Density-matrix bounds for InH₄⁻ as its In–H bonds stretch, (8e, 8o)

The model geometry is Td, with these bond lengths in Å: each In–H 1.80. From there In–H1, In–H2, In–H3 and In–H4 are set to r = 1.5, 1.8, 2.2, 2.6, 3.1, 3.6 and 4.5 Å, the pieces moving rigidly. At each point H is the Coulomb Hamiltonian of 8 electrons in the 8 natural orbitals of a ¹A₁ CASSCF/def2-SVP (core potential on In) solution, with 9 inner orbitals (4 a₁, 1 a₂, 2 b₁, 2 b₂) kept full. This finite model is defined by its integrals in double precision, and its lower bounds say nothing about the continuum.

Orbitals at 1.8 Å (C2v labels; main atomic weights):
1 (a₁): σ(In–H); In 5s 50%, H 1s 49%
2 (a₁): σ(In–H); H 1s 63%, In 5p 36%
3 (b₁): σ(In–H1, In–H2); H1/H2 1s 63%, In 5p 36%
4 (b₂): σ(In–H3, In–H4); H3/H4 1s 63%, In 5p 36%
5 (a₁): σ*(In–H); In 5s 48%, H 1s 48%
6 (a₁): σ*(In–H); In 5p 57%, H 1s 35%
7 (b₁): σ*(In–H1, In–H2); In 5p 57%, H1/H2 1s 35%
8 (b₂): σ*(In–H3, In–H4); In 5p 57%, H3/H4 1s 35%

E(r) is H's lowest singlet eigenvalue, in millihartree (mEh) from −191.494 hartree. The correlation energy will mean its depth below the restricted Hartree–Fock solution of H that is reached from Φ, the closed-shell determinant of these orbitals with most weight in that state. How do the lower bounds hold up along this path, and do MP2 or coupled cluster fall below them?

Energy bounds are rounded outwards (lower ones down, upper ones up), and MP2, CCSD and CCSD(T) energies towards E. The bounds' gaps, and the percentages that follow, come from the printed numbers.

⟨H⟩ is linear in the one- and two-electron density matrices (the moments), so its minimum under conditions that every state obeys is a lower bound, here certified in interval arithmetic. The minimizing moments are called the optimum. With annihilators a, occupations n = a†a and their total N, ⟨B†B⟩ ≥ 0 for any linear combination B of monomials aa (D), a†a† (Q) or a†a (G). For aaa (T1) or a†aa (T2), the three-electron terms cancel in ⟨B†B + BB†⟩ ≥ 0. The moments are spin-invariant, and obey the sum rules ⟨X(N − 8)⟩ = ⟨XS_z⟩ = 0 for X = 1 or a†a.

Full CI gives the trial state Ψ (¹A₁), which is numerically exact, so the gaps below are the lower bounds' own slack.
r | natural occupations | weight of Φ | correlation energy | E ≤
1.5 Å | 1.99 1.98 1.98 1.98 0.02 0.02 0.02 0.02 | 0.96 | 51.3 | 56.920
1.8 Å | 1.98 1.97 1.97 1.97 0.04 0.02 0.02 0.02 | 0.95 | 59.3 | −59.203
2.2 Å | 1.97 1.94 1.94 1.94 0.10 0.04 0.04 0.04 | 0.90 | 83.6 | −9.316
2.6 Å | 1.95 1.87 1.87 1.87 0.24 0.07 0.07 0.07 | 0.79 | 123 | 86.842
3.1 Å | 1.95 1.72 1.72 1.72 0.52 0.13 0.13 0.13 | 0.60 | 190 | 178.133
3.6 Å | 1.97 1.58 1.58 1.58 0.72 0.19 0.19 0.19 | 0.45 | 253 | 228.512
4.5 Å | 1.97 1.38 1.38 1.38 0.88 0.34 0.34 0.34 | 0.28 | 332 | 273.40

Lower bounds, with each gap as a share of the correlation energy:
r | DQ | DQG | DQG+T1 | DQG+T1+T2
1.5 Å | 1.0 (109%) | 51.91 (9.8%) | 56.320 (1.2%) | 56.904 (0.031%)
1.8 Å | −102.6 (73%) | −64.01 (8.1%) | −59.927 (1.2%) | −59.228 (0.042%)
2.2 Å | −52.7 (52%) | −15.67 (7.6%) | −10.470 (1.4%) | −9.385 (0.083%)
2.6 Å | 3.8 (68%) | 75.50 (9.2%) | 84.23 (2.1%) | 86.572 (0.22%)
3.1 Å | 8.1 (89%) | 159.32 (9.9%) | 172.94 (2.7%) | 177.419 (0.38%)
3.6 Å | −41 (107%) | 210.08 (7.3%) | 222.35 (2.4%) | 227.414 (0.43%)
4.5 Å | −131 (122%) | 258.03 (4.6%) | 265.97 (2.2%) | 271.34 (0.62%)
mean seconds | 0.2 | 0.2 | 0.6 | 3.0

Next is the DQG optimum, uncertified. An eigenvalue is the least value of a condition's mean square over B with coefficients of norm 1 (– if above −10⁻⁵). At 3.6 Å and 4.5 Å another singlet is so close that the optimum may resemble a mixture of states.
r | DQG gap | largest difference from Ψ's occupations | T1 eigenvalue | T2 eigenvalue | gap closed by T1
1.5 Å | 5.01 | 0.0082 | −0.0088 | −0.016 | 88%
1.8 Å | 4.807 | 0.0088 | −0.0086 | −0.014 | 85%
2.2 Å | 6.354 | 0.010 | −0.010 | −0.015 | 82%
2.6 Å | 11.342 | 0.025 | −0.020 | −0.029 | 77%
3.1 Å | 18.813 | 0.056 | −0.030 | −0.042 | 72%
3.6 Å | 18.432 | 0.080 | −0.039 | −0.072 | 67%
4.5 Å | 15.37 | 0.066 | −0.040 | −0.071 | 52%

At 1.8 Å, Ψ has the leading weights |22220000⟩ 0.948, |21121010⟩ 0.0046, |21211001⟩ 0.0046 (digits are occupations of that point's natural orbitals, in order). The DQG optimum violates T1, for example on orbitals 1 [σ(In–H)], 3 [σ(In–H1, In–H2)], 7 [σ*(In–H1, In–H2)] and 8 [σ*(In–H3, In–H4)]. Take B₁ = a₃↓a₃↑a₁↑, B₂ = a₈↓a₈↑a₁↑ and B₃ = a₇↓a₇↑a₁↑ (braces are anticommutators).
rounded mean of | Ψ | DQG
{B₁†, B₁} = n₁↑n₃↑n₃↓ + (1−n₁↑)(1−n₃↑)(1−n₃↓) = 1 − n₁↑ − n₃↑ − n₃↓ + n₁↑n₃↑ + n₁↑n₃↓ + n₃↑n₃↓ | 0.9729 | 0.9853
{B₂†, B₂} = n₁↑n₈↑n₈↓ + (1−n₁↑)(1−n₈↑)(1−n₈↓) | 0.0098 | 0.0038
{B₃†, B₃} = n₁↑n₇↑n₇↓ + (1−n₁↑)(1−n₇↑)(1−n₇↓) | 0.0098 | 0.0038
{B₁†, B₂} = [n₁↑ + (1−n₁↑)]a†₃↑a†₃↓a₈↓a₈↑ = a†₃↑a†₃↓a₈↓a₈↑ | −0.0014 | 0.0175
{B₁†, B₃} = [n₁↑ + (1−n₁↑)]a†₃↑a†₃↓a₇↓a₇↑ = a†₃↑a†₃↓a₇↓a₇↑ | −0.0576 | −0.0642
{B₂†, B₃} = [n₁↑ + (1−n₁↑)]a†₈↑a†₈↓a₇↓a₇↑ = a†₈↑a†₈↓a₇↓a₇↑ | 0.0007 | 0.0025
For B = B₁ − 5B₂ + 9B₃, the last column gives ⟨B†B + BB†⟩ = 0.9853 + 25×0.0038 + 81×0.0038 − 10×0.0175 − 18×0.0642 − 90×0.0025 = −0.1675, against 0.9259 in Ψ. Alone, this 3×3 block gives E ≥ −63.99, closing 0.4% of the gap.

That optimum also violates T2, for example on orbitals 1, 2 [σ(In–H)] and 5, 6 [σ*(In–H)]. Take B₁ = a†₆↑a₂↑a₁↑ and B₂ = a†₁↓a₅↓a₁↑.
rounded mean of | Ψ | DQG
{B₁†, B₁} = n₁↑n₂↑(1−n₆↑) + (1−n₁↑)(1−n₂↑)n₆↑ = n₆↑ + n₁↑n₂↑ − n₁↑n₆↑ − n₂↑n₆↑ | 0.9707 | 0.9838
{B₂†, B₂} = n₁↑(1−n₁↓)n₅↓ + (1−n₁↑)n₁↓(1−n₅↓) | 0.0062 | 0.0004
{B₁†, B₂} = [n₁↑ + (1−n₁↑)]a†₁↓a†₂↑a₆↑a₅↓ = a†₁↓a†₂↑a₆↑a₅↓ | −0.0280 | −0.0421
In the last column the cross term's size exceeds the Cauchy–Schwarz limit √(0.9838×0.0004) = 0.0198. For B = B₁ + 15B₂, ⟨B†B + BB†⟩ = 0.9838 + 225×0.0004 − 30×0.0421 = −0.1892, against 1.5257 in Ψ. Alone, this 2×2 block gains next to nothing.

At 3.1 Å, where the DQG gap is largest in mEh, Ψ has the leading weights |22220000⟩ 0.596, |21121010⟩ 0.048, |21211001⟩ 0.048. The DQG optimum violates T2, for example on orbitals 5, 6 [σ*(In–H)] and 8 [σ*(In–H3, In–H4)]. Take B₁ = a†₈↓a₆↑a₅↑ and B₂ = a†₆↓a₈↑a₅↑.
rounded mean of | Ψ | DQG
{B₁†, B₁} = n₅↑n₆↑(1−n₈↓) + (1−n₅↑)(1−n₆↑)n₈↓ = n₈↓ + n₅↑n₆↑ − n₅↑n₈↓ − n₆↑n₈↓ | 0.023 | 0.004
{B₂†, B₂} = n₅↑(1−n₆↓)n₈↑ + (1−n₅↑)n₆↓(1−n₈↑) | 0.023 | 0.004
{B₁†, B₂} = −[n₅↑ + (1−n₅↑)]a†₆↑a†₆↓a₈↓a₈↑ = −a†₆↑a†₆↓a₈↓a₈↑ | −0.010 | −0.018
In the last column the cross term's size exceeds the Cauchy–Schwarz limit √(0.004×0.004) = 0.004. For B = B₁ + B₂, ⟨B†B + BB†⟩ = 0.004 + 0.004 − 2×0.018 = −0.028, against 0.026 in Ψ. Alone, this 2×2 block gives E ≥ 159.38, closing 0.3% of the gap.

That optimum also violates T1, for example on orbitals 1 [on In] and 5, 6 [σ*(In–H)]. For B = a₆↑a₅↑a₁↑, {B†, B} = n₁↑n₅↑n₆↑ + (1−n₁↑)(1−n₅↑)(1−n₆↑) = 1 − n₁↑ − n₅↑ − n₆↑ + n₁↑n₅↑ + n₁↑n₆↑ + n₅↑n₆↑ has the mean 0.017 in Ψ, but −0.009 in that optimum. Alone, this inequality gives E ≥ 159.35, closing 0.2% of the gap.

At 4.5 Å, Ψ has the leading weights |22220000⟩ 0.282, |21211001⟩ 0.078, |21121010⟩ 0.078. The DQG optimum violates T1, for example on orbitals 1 [In 5s], 6 [σ*(In–H)] and 8 [σ*(In–H3, In–H4)]. For B = a₈↑a₆↑a₁↓, {B†, B} = n₁↓n₆↑n₈↑ + (1−n₁↓)(1−n₆↑)(1−n₈↑) = 1 − n₁↓ − n₆↑ − n₈↑ + n₁↓n₆↑ + n₁↓n₈↑ + n₆↑n₈↑ has the mean 0.030 in Ψ, but −0.020 in that optimum. Alone, this inequality, the better of two tried, gives E ≥ 258.05, closing 0.1% of the gap.

MP2, CCSD (iterated from the CISD amplitudes) and CCSD(T) are floating-point values for the same H, on the restricted Hartree–Fock solution that Φ relaxes to. A – means that the method was not run, the reference being too poor, or did not converge.
r | HOMO–LUMO gap (hartree) | MP2 | CCSD | CCSD(T)
1.5 Å | 0.96 | 73.7 | 57.006 | 56.946
1.8 Å | 0.77 | −37.7 | −58.96 | −59.115
2.2 Å | 0.52 | 25.6 | −8.47 | −9.01
2.6 Å | 0.35 | 143.1 | 89.8 | 87.80
3.1 Å | 0.23 | 264.2 | 189.6 | 180.5
3.6 Å | 0.15 | 316.6 | 257.1 | 230.8
4.5 Å | 0.10 | 299.7 | – | –
All the values shown lie above the upper bounds, and so above E.

One point's lower bound and another's upper bound enclose E(4.5 Å) − E(1.8 Å), which the trial energies put at 332.603.
conditions | at least | at most | width over that
DQG | 258.03 − (−59.203) = 317.233 | 273.40 − (−64.01) = 337.41 | 6.1%
DQG+T1 | 265.97 − (−59.203) = 325.173 | 273.40 − (−59.927) = 333.327 | 2.5%
DQG+T1+T2 | 271.34 − (−59.203) = 330.543 | 273.40 − (−59.228) = 332.628 | 0.63%
DQG proves that 1.8 Å is the lowest of these points in this orbital space, whereas DQ cannot rule out 4.5 Å.